Handy–Bessis bounds for a superconducting island with Josephson energy −25 cos φ − 0.4 sin 2φ + 6 cos 3φ

A superconducting island has H = 4n² + V in units of its charging energy e²/2C, with V = −25 cos φ − 0.4 sin 2φ + 6 cos 3φ. The phase φ has period 2π, and n = −i d/dφ counts Cooper pairs, with no cut-off. V has a local minimum of −22.5 at φ ≈ 0.691; a local minimum of −21.8 at φ ≈ −0.684; a local minimum of 19.0 at φ ≈ −3.11; a local maximum of −19.0 at φ ≈ −0.0276; a local maximum of 21.8 at φ ≈ −2.46; a local maximum of 22.5 at φ ≈ 2.45. Bound the lowest level, E₀.

Bounds, including derived ones, are rounded outwards (lower ones down, upper ones up). Widths come from the printed numbers.

The lowest state has no node, so cₜ = ∫ψ cos tφ dφ and sₜ = ∫ψ sin tφ dφ are the moments of a positive measure. For a test function h, (H − E)h = R with
  R = −4h″ + (−25 cos φ − 0.4 sin 2φ + 6 cos 3φ − E)h.
At E = E₀, ∫Rψ dφ = 0. Taking h = cos tφ and sin tφ gives
  3cₜ₊₃ − 12.5cₜ₊₁ + [4t² − E]cₜ − 12.5cₜ₋₁ + 3cₜ₋₃ − 0.2sₜ₊₂ + 0.2sₜ₋₂ = 0
  0.2cₜ₊₂ − 0.2cₜ₋₂ + 3sₜ₊₃ − 12.5sₜ₊₁ + [4t² − E]sₜ − 12.5sₜ₋₁ + 3sₜ₋₃ = 0
With c₀ = 1, in terms of E, c₁, s₁, c₂, s₂ and s₃,
  c₃ = (5E + 125c₁ + 2s₂)/30
  s₄ = (−5E − 95c₁ − 600s₁ + 150Es₁ + 2323s₂)/450
  c₄ = (125 − 40c₁ + 10Ec₁ + 2s₁ + 95c₂ + 2s₃)/30
  s₅ = (−95 + 40c₁ − 10Ec₁ + 2323s₁ − 95c₂ − 2400s₂ + 150Es₂ + 1873s₃)/450
  c₅ = (9365E + 276935c₁ − 1200s₁ + 300Es₁ − 72000c₂ + 4500Ec₂ + 8396s₂)/13500

Their Toeplitz matrix must be positive. Where that fails, some h has R > 0, which the integral above forbids at E₀. At E = −19,
  h = 6 + 3 cos 2φ − cos 3φ
  h″ = −12 cos 2φ + 9 cos 3φ
  R = 111 − 178.5 cos φ − 0.2 sin φ + 117.5 cos 2φ − 2.4 sin 2φ − 56.5 cos 3φ + 12.5 cos 4φ − 0.6 sin 4φ + 9 cos 5φ + 0.2 sin 5φ − 3 cos 6φ
R is positive, with minimum 0.91 at φ ≈ 0.616. As h > 0 too, the local energy E + R/h exceeds E, and E₀ > −19 (Barta).
At E = −14,
  h = −1000 − 1700 cos φ − 500 cos 2φ + cos 3φ
  h″ = 1700 cos φ + 2000 cos 2φ − 9 cos 3φ
  R = 7253 − 850 cos φ + 340.2 sin φ + 1137.5 cos 2φ + 400 sin 2φ + 300 cos 3φ + 340 sin 3φ − 5112.5 cos 4φ + 100 sin 4φ − 1500 cos 5φ − 0.2 sin 5φ + 3 cos 6φ
R is positive, with minimum 480 at φ ≈ −1.47. Here h changes sign at φ ≈ ±1.96. Kept only where h < 0, so that hR < 0, the test function is a trial state of energy below E, so E₀ < −14.
The table has the best bounds found as more moments are used, each with an exactly checked h. Diagonalization guides the search for E. The interval's width is relative to the first excitation energy, E₁ − E₀ ≈ 9.26.

moments up to | matrix size | E₀ | width | seconds
harmonic 4 | 5 | [−20.7, 0.1] | 2.2 | 0.02
harmonic 6 | 7 | [−18.5, −14.9] | 0.39 | 0.02
harmonic 8 | 9 | [−17.23, −17.05] | 0.019 | 0.04
harmonic 10 | 11 | [−17.148, −17.126] | 0.0024 | 0.06
harmonic 12 | 13 | [−17.1376, −17.1361] | 1.6×10⁻⁴ | 0.07
harmonic 14 | 15 | [−17.136824, −17.136812] | 1.3×10⁻⁶ | 0.1
harmonic 16 | 17 | [−17.1368191, −17.1368173] | 1.9×10⁻⁷ | 0.1

Let E* be the lowest level for V = −12.5 cos φ − 0.4 sin 2φ + 6 cos 3φ. With test functions h,
  R = −4h″ + (−12.5 cos φ − 0.4 sin 2φ + 6 cos 3φ − E)h
  3cₜ₊₃ − 6.25cₜ₊₁ + [4t² − E]cₜ − 6.25cₜ₋₁ + 3cₜ₋₃ − 0.2sₜ₊₂ + 0.2sₜ₋₂ = 0
  0.2cₜ₊₂ − 0.2cₜ₋₂ + 3sₜ₊₃ − 6.25sₜ₊₁ + [4t² − E]sₜ − 6.25sₜ₋₁ + 3sₜ₋₃ = 0
  c₃ = (10E + 125c₁ + 4s₂)/60
  s₄ = (−10E − 65c₁ − 1200s₁ + 300Es₁ + 2771s₂)/900
  c₄ = (125 − 80c₁ + 20Ec₁ + 4s₁ + 65c₂ + 4s₃)/60
At E = −9,
  h = 5 + 2 cos φ + 0.2 sin φ + cos 2φ + 0.2 sin 2φ − cos 3φ
  h″ = −2 cos φ − 0.2 sin φ − 4 cos 2φ − 0.8 sin 2φ + 9 cos 3φ
  R = 29.46 − 39.79 cos φ + 0.15 sin φ + 24.75 cos 2φ + 1.15 sin 2φ − 21.21 cos 3φ − 1.65 sin 3φ + 12.29 cos 4φ + 0.4 sin 4φ + 3 cos 5φ + 0.8 sin 5φ − 3 cos 6φ
R is positive, with minimum 0.66 at φ ≈ 0.679. Also h > 0, so E* > −9.
At E = −4,
  h = −8 − 15 cos φ − 2 cos 2φ + cos 3φ
  h″ = 15 cos φ + 8 cos 2φ − 9 cos 3φ
  R = 64.75 − 13.5 cos φ + 3.2 sin φ + 2.5 cos 2φ + 3.2 sin 2φ + 4.5 cos 3φ + 3 sin 3φ − 51.25 cos 4φ + 0.4 sin 4φ − 6 cos 5φ − 0.2 sin 5φ + 3 cos 6φ
R is positive, with minimum 3.8 at φ ≈ −0.0233. Here h changes sign at φ ≈ ±1.96, so E* < −4.
Moments up to harmonic 16 put E* in [−7.5081349, −7.5081336], and E* − E₀ in [9.6286824, 9.6286855].